H₄³⁺ as a long rectangle, lowest π state: a lower bound from the local energy, built term by term

An electron moves around these fixed nuclei, with positions (x, y, z) in bohr:
  1: charge 1 at (1.6, 0.8, 0)
  2: charge 1 at (1.6, −0.8, 0)
  3: charge 1 at (−1.6, 0.8, 0)
  4: charge 1 at (−1.6, −0.8, 0)
E is the lowest level that is odd in z. In atomic units, without the constant repulsion between the nuclei, H = −∇²/2 + V, where V is the sum over the nuclei of −(charge)/(distance from the nucleus). The lowest such state is χ = z times a positive function, as it has no nodes beyond those that its symmetry forces. Since ∇²χ = 0, ∇²(χf) = χΔf, where Δf = ∇²f + 2∇χ·∇f/χ.
A variational calculation with many Gaussians gives E ≈ −1.0620 (computed). The task is to prove a lower bound without a basis set.

Terms that are alike share a coefficient, and are written as sums:
  Σ is over all the nuclei
  Σ_K is over the pairs (1, 2) and (3, 4), 1.6 apart
  Σ_L is over the pairs (1, 3) and (2, 4), 3.2 apart
  Σ_M is over the pairs (1, 4) and (2, 3), 3.6 apart
Inside a sum, a is the electron's distance from the first nucleus and b from the second. So |∇a| = 1 and Δa = 4/a, and c = ∇a·∇b is the cosine of the angle between the directions to the two nuclei. Also r² = x² + y² + z².

The local energy of φ = χ exp(−S) is
  W = Hφ/φ = V + ΔS/2 − |∇S|²/2.
For any state ψ of this symmetry, integration by parts gives ⟨ψ|H − W|ψ⟩ = ∫|∇ψ − ψ∇φ/φ|²/2 ≥ 0, so E ≥ inf W (Barta's inequality). Here S must be finite inside the region. It may have cusps, but no kink across a surface, which would add a delta function to W. W is concave in the coefficients of S, so optimizing them is a convex problem with one constraint for each configuration, and only a few constraints are active. Adding a multiple of f to S changes W at the rate Δf/2 − ∇S·∇f. It can raise the best bound by at most its coefficient times the sum of these rates, weighted by the active constraints' Lagrange multipliers. Limits are for ε → 0⁺. Where W diverges, the constraint is that its leading coefficient is not negative, and the rates are those of that coefficient. The rates use the printed coefficients. Multipliers and optimized values are only computed. The multipliers add up to 1, apart from those where W diverges, and negligible ones are left out. “Proved” means that W ≥ the bound was verified for all configurations by interval arithmetic on boxes, with 1/r as a coordinate far away, and with each pole bounded through its coefficient. Proved bounds are rounded down, and the gaps and their percentages come from the bounds and E as printed.

Start with S = α Σ(a), a product of orbitals on all the nuclei. W's poles at the nuclei must not be negative, so α ≥ 1/2. But far away all the ∇a are parallel, so |∇S|² tends to at least 4, and the best bound is only −2. S needs each cusp only near its own nucleus.

Each new term comes from a scan of simple ones, with additive constants sized from the variational calculation. Every candidate in turn is added, with all the coefficients roughly optimized, and one is picked by how close its bound comes to the computed E, with a penalty for a long formula. The other candidates shown are sampled afterwards, favouring those that gain, but leaving out any that beat it or nearly tie. Pairs of the candidates shown are tried too, though some may be skipped. A pair is kept only if it looks clearly better than those tried that include the term picked and have no tiny coefficient. The search also tries dropping a term that it added earlier, or changing any additive constant in it. These tries are reported only when they are adopted.

Round 1. About 120 candidates are tried for a term βf, including these:
  f = ln(Σ(1/(10 + a)⁴)), for which, with m for the sum, ∇m = Σ((−4/(10 + a)⁵)∇a), Δm = Σ(20/(10 + a)⁶ − 16/(a(10 + a)⁵)) and Δf = Δm/m − |∇m|²/m².
  f = Σ_M(1/(a² + b²)), Δf = Σ_M(−20/(a² + b²)² + 8a²/(a² + b²)³ + 8b²/(a² + b²)³ + 16abc/(a² + b²)³).
  f = ln(Σ(exp(−0.4a))), for which, with m for the sum, ∇m = Σ((−0.4 exp(−0.4a))∇a), Δm = Σ((0.16 − 1.6/a) exp(−0.4a)) and Δf = Δm/m − |∇m|²/m².
  f = Σ_K(ln(1 + ab)), Δf = Σ_K(4a/(b(1 + ab)) + 4b/(a(1 + ab)) + 2c/(1 + ab) − a²/(1 + ab)² − b²/(1 + ab)² − 2abc/(1 + ab)²).
With all the coefficients optimized again:
  f | best β | bound
  ln(Σ(1/(10 + a)⁴)) | −3.3 | −1.116
  Σ_M(1/(a² + b²)) | no gain (meaning under about 1% of what is left to gain)
  ln(Σ(exp(−0.4a))) | −2.5 | −1.085
  Σ_K(ln(1 + ab)) | 1.3 | −1.262
Keep ln(Σ(exp(−0.4a))), so that S = α Σ(a) + β ln(Σ(exp(−0.4a))).
With β = −2.6 and α = 0.06, E ≥ −1.086 is proved, which leaves a gap of 0.024 to the computed E.
At the optimum, the active constraint is:
  (1) (1.53, 0, 1.72), 1.9 from nuclei 1 and 2: multiplier 1

Round 2. About 120 candidates are tried for a term γf, including these:
  f = √(10 + r²), Δf = 5/√(10 + r²) − r²/((10 + r²)√(10 + r²)).
  f = Σ(ln(2 + a)), Δf = Σ(4/(a(2 + a)) − 1/(2 + a)²).
  f = Σ(√(10 + a²)), Δf = Σ(5/√(10 + a²) − a²/((10 + a²)√(10 + a²))).
  f = Σ_K(ln(1 + ab)).
The rates are left out, because not all their weighted sums are reliable.
With all the coefficients optimized again:
  f | best γ | bound
  √(10 + r²) | 0.38 | −1.0722
  Σ(ln(2 + a)) | −0.22 | −1.0717
  Σ(√(10 + a²)) | 0.083 | −1.0707
  Σ_K(ln(1 + ab)) | −0.062 | −1.0777
Keep Σ(√(10 + a²)), so that S = α Σ(a) + β ln(Σ(exp(−0.4a))) + γ Σ(√(10 + a²)).
With γ = 0.083, β = −2.8 and α = −0.0144, E ≥ −1.0709 is proved, which leaves a gap of 0.0089.
At the optimum, the active constraints are:
  (1) (1.45, 0, 1.32), 1.6 from nuclei 1 and 2: multiplier 0.66
  (2) (0, 0, 3.6), 4.0 from nuclei 1, 2, 3 and 4: multiplier 0.34

Round 3. About 110 candidates are tried for a term δf, including these:
  f = Σ_L(1/(a² + b²)), Δf = Σ_L(−20/(a² + b²)² + 8a²/(a² + b²)³ + 8b²/(a² + b²)³ + 16abc/(a² + b²)³).
  f = Σ_K((a − b)²), Δf = Σ_K(20 − 8a/b − 8b/a − 4c).
  f = Σ_K(ln(10 + (a − b)²)), Δf = Σ_K(8(a − b)/(a(10 + (a − b)²)) − 8(a − b)/(b(10 + (a − b)²)) + 4(1 − c)/(10 + (a − b)²) + 8(a − b)²(c − 1)/(10 + (a − b)²)²).
  f = x²/(10 + r²)², Δf = 2/(10 + r²)² − 36x²/(10 + r²)³ + 24r²x²/(10 + r²)⁴.
  f = y²/(5 + r²), Δf = 2/(5 + r²) − 18y²/(5 + r²)² + 8r²y²/(5 + r²)³.
  f = Σ_K((a − b)²/(a + b)²), Δf = Σ_K(8(a − b)/(a(a + b)²) − 8(a − b)/(b(a + b)²) + 4(1 − c)/(a + b)² − 8(a − b)²/(a(a + b)³) − 8(a − b)²/(b(a + b)³) + 12(1 + c)(a − b)²/(a + b)⁴).
With all the coefficients optimized again:
  f | rates at (1), (2) | weighted sum | best δ | bound
  Σ_L(1/(a² + b²)) | 0.015, 0.026 | 0.019 | 0.052 | −1.0698
  Σ_K((a − b)²) | 1.3, 0.32 | 0.97 | 0.0069 | −1.0649
  Σ_K(ln(10 + (a − b)²)) | 0.13, 0.032 | 0.097 | 0.073 | −1.0644
  x²/(10 + r²)² | −0.0062, 0.0019 | −0.0034 | −1.4 | −1.0670
  y²/(5 + r²) | 0.11, 0.056 | 0.092 | 0.037 | −1.0673
  Σ_K((a − b)²/(a + b)²) | 0.12, 0.0049 | 0.081 | 0.013 | −1.0697
Keep Σ_K(ln(10 + (a − b)²)), so that S = α Σ(a) + β ln(Σ(exp(−0.4a))) + γ Σ(√(10 + a²)) + δ Σ_K(ln(10 + (a − b)²)).
With δ = 0.074, γ = 0.087, β = −2.83 and α = −0.0223, E ≥ −1.0645 is proved, which leaves a gap of 0.0025.
At the optimum, the active constraints are:
  (1) (1.24, 0.76, 1.24), 1.3 from nucleus 1: multiplier 0.65
  (2) (0, 1.1, 3.3), 3.7 from nuclei 1 and 3: multiplier 0.35

Round 4. About 100 candidates are tried for a term ηf, including these:
  f = y²/(1 + r²), Δf = 2/(1 + r²) − 18y²/(1 + r²)² + 8r²y²/(1 + r²)³.
  f = Σ_L(ln(a + b)), Δf = Σ_L(4/(a(a + b)) + 4/(b(a + b)) − 2(1 + c)/(a + b)²).
  f = Σ_L(ln(5 + (a − b)²)), Δf = Σ_L(8(a − b)/(a(5 + (a − b)²)) − 8(a − b)/(b(5 + (a − b)²)) + 4(1 − c)/(5 + (a − b)²) + 8(a − b)²(c − 1)/(5 + (a − b)²)²).
  f = Σ_L(1/(10 + ab)), Δf = Σ_L(−4a/(b(10 + ab)²) − 4b/(a(10 + ab)²) − 2c/(10 + ab)² + 2a²/(10 + ab)³ + 2b²/(10 + ab)³ + 4abc/(10 + ab)³).
  f = Σ_L(ln(a² + b²)), Δf = Σ_L(20/(a² + b²) − 4a²/(a² + b²)² − 4b²/(a² + b²)² − 8abc/(a² + b²)²).
  f = x²/√(10 + r²), Δf = −9x²/((10 + r²)√(10 + r²)) + 3r²x²/((10 + r²)²√(10 + r²)) + 2/√(10 + r²).
  f = Σ_K(1/(a² + b²)), Δf = Σ_K(−20/(a² + b²)² + 8a²/(a² + b²)³ + 8b²/(a² + b²)³ + 16abc/(a² + b²)³).
The rates are left out, because not all their weighted sums are reliable.
With all the coefficients optimized again:
  f | best η | bound
  y²/(1 + r²) | 0.0068 | −1.06423
  Σ_L(ln(a + b)) | −0.044 | −1.06372
  Σ_L(ln(5 + (a − b)²)) | −0.0027 | −1.06414
  Σ_L(1/(10 + ab)) | −0.72 | −1.06414
  Σ_L(ln(a² + b²)) | −0.0091 | −1.06392
  x²/√(10 + r²) | 0.0056 | −1.06392
  Σ_K(1/(a² + b²)) | 0.0069 | −1.06416
Keep Σ_L(ln(a + b)), so that S = α Σ(a) + β ln(Σ(exp(−0.4a))) + γ Σ(√(10 + a²)) + δ Σ_K(ln(10 + (a − b)²)) + η Σ_L(ln(a + b)).
With η = −0.044, δ = 0.064, γ = 0.068, β = −2.751 and α = 0.0059, E ≥ −1.0638 is proved, which leaves a gap of 0.0018.
At the optimum, the active constraints are:
  (1) (1.38, 0.92, 1.36), 1.4 from nucleus 1: multiplier 0.61
  (2) (0, 0.1, 3.5), 3.9 from nuclei 1 and 3: multiplier 0.29
  (3) (0.4, 0, 0), 1.4 from nuclei 1 and 2: multiplier 0.08
  (4) (2.3, 1.7, 0), 1.1 from nucleus 1: multiplier 0.02

Round 5. About 90 candidates are tried for a term ζf, including these:
  f = Σ_K(1/(a² + b²)).
  f = Σ(1/(5 + a²)), Δf = Σ(8a²/(5 + a²)³ − 10/(5 + a²)²).
  f = ln(Σ(1/(1 + a)⁴)), for which, with m for the sum, ∇m = Σ((−4/(1 + a)⁵)∇a), Δm = Σ(20/(1 + a)⁶ − 16/(a(1 + a)⁵)) and Δf = Δm/m − |∇m|²/m².
  f = Σ_M(1/(5 + ab)), Δf = Σ_M(−4a/(b(5 + ab)²) − 4b/(a(5 + ab)²) − 2c/(5 + ab)² + 2a²/(5 + ab)³ + 2b²/(5 + ab)³ + 4abc/(5 + ab)³).
One more from the sample is left out, because its weighted sum of rates is unreliable.
With all the coefficients optimized again:
  f | rates at (1), (2), (3), (4) | weighted sum | best ζ | bound
  Σ_K(1/(a² + b²)) | 0.063, 0.029, −0.28, 0.089 | 0.026 | 0.0061 | −1.06362
  Σ(1/(5 + a²)) | −0.012, 0.059, −0.22, 0.0095 | −0.0076 | −0.068 | −1.06343
  ln(Σ(1/(1 + a)⁴)) | −0.22, 0.58, −0.68, −0.38 | −0.028 | no gain
  Σ_M(1/(5 + ab)) | 0.0018, 0.029, −0.099, 0.021 | 0.0020 | 0.14 | −1.06353
Keep Σ(1/(5 + a²)), so that S = α Σ(a) + β ln(Σ(exp(−0.4a))) + γ Σ(√(10 + a²)) + δ Σ_K(ln(10 + (a − b)²)) + η Σ_L(ln(a + b)) + ζ Σ(1/(5 + a²)).
With ζ = −0.07, η = −0.043, δ = 0.064, γ = 0.076, β = −2.751 and α = −0.0021, E ≥ −1.06348 is proved, which leaves a gap of 0.0015.
At the optimum, the active constraints are:
  (1) (1, 0.8, 2.7), 2.8 from nucleus 1: multiplier 0.5
  (2) (1.05, 0.59, 1.35), 1.5 from nucleus 1: multiplier 0.33
  (3) (2.06, 1.37, 0), 0.73 from nucleus 1: multiplier 0.09
  (4) (0.5, 0.4, 0), 1.2 from nucleus 1: multiplier 0.08

Round 6. About 80 candidates are tried for a term κf, including these:
  f = Σ_M(ln(a² + b²)), Δf = Σ_M(20/(a² + b²) − 4a²/(a² + b²)² − 4b²/(a² + b²)² − 8abc/(a² + b²)²).
  f = Σ_K(1/(a + b)), Δf = Σ_K(−4/(a(a + b)²) − 4/(b(a + b)²) + 4(1 + c)/(a + b)³).
  f = x²/√(10 + r²).
  f = Σ_M((a − b)²/(a + b)²), Δf = Σ_M(8(a − b)/(a(a + b)²) − 8(a − b)/(b(a + b)²) + 4(1 − c)/(a + b)² − 8(a − b)²/(a(a + b)³) − 8(a − b)²/(b(a + b)³) + 12(1 + c)(a − b)²/(a + b)⁴).
  f = Σ_M((a − b)²), Δf = Σ_M(20 − 8a/b − 8b/a − 4c).
  f = Σ_L((a − b)²/(a + b)²), Δf = Σ_L(8(a − b)/(a(a + b)²) − 8(a − b)/(b(a + b)²) + 4(1 − c)/(a + b)² − 8(a − b)²/(a(a + b)³) − 8(a − b)²/(b(a + b)³) + 12(1 + c)(a − b)²/(a + b)⁴).
  f = Σ_K(1/(5 + ab)), Δf = Σ_K(−4a/(b(5 + ab)²) − 4b/(a(5 + ab)²) − 2c/(5 + ab)² + 2a²/(5 + ab)³ + 2b²/(5 + ab)³ + 4abc/(5 + ab)³).
With all the coefficients optimized again:
  f | rates at (1), (2), (3), (4) | weighted sum | best κ | bound
  Σ_M(ln(a² + b²)) | −0.51, 0.34, −0.38, 2.6 | 0.031 | no gain
  Σ_K(1/(a + b)) | 0.057, 0.0035, −0.00027, −0.27 | 0.0080 | 0.011 | −1.06337
  x²/√(10 + r²) | 0.12, 0.12, −0.60, 0.30 | 0.070 | 0.0040 | −1.06328
  Σ_M((a − b)²/(a + b)²) | 0.049, 0.043, −0.54, 0.20 | 0.0061 | no gain
  Σ_M((a − b)²) | 1.5, 1.2, −15, 5.3 | 0.22 | 0.0034 | −1.06290
  Σ_L((a − b)²/(a + b)²) | 0.0421, 0.0330, −0.557, 0.192 | −0.0028 | no gain
  Σ_K(1/(5 + ab)) | 0.031, −0.015, −0.057, −0.11 | −0.0034 | −0.10 | −1.06332
Keep Σ_M((a − b)²), so that S = α Σ(a) + β ln(Σ(exp(−0.4a))) + γ Σ(√(10 + a²)) + δ Σ_K(ln(10 + (a − b)²)) + η Σ_L(ln(a + b)) + ζ Σ(1/(5 + a²)) + κ Σ_M((a − b)²).
With κ = 0.0034, ζ = −0.11, η = −0.042, δ = 0.068, γ = 0.081, β = −3.07 and α = −0.03898, E ≥ −1.06293 is proved, which leaves a gap of 0.00093.

In all, S = −0.03898 Σ(a) − 3.07 ln(Σ(exp(−0.4a))) + 0.081 Σ(√(10 + a²)) + 0.068 Σ_K(ln(10 + (a − b)²)) − 0.042 Σ_L(ln(a + b)) − 0.11 Σ(1/(5 + a²)) + 0.0034 Σ_M((a − b)²)
gives E ≥ −1.06293. The gap is 0.088% of the binding energy, −E.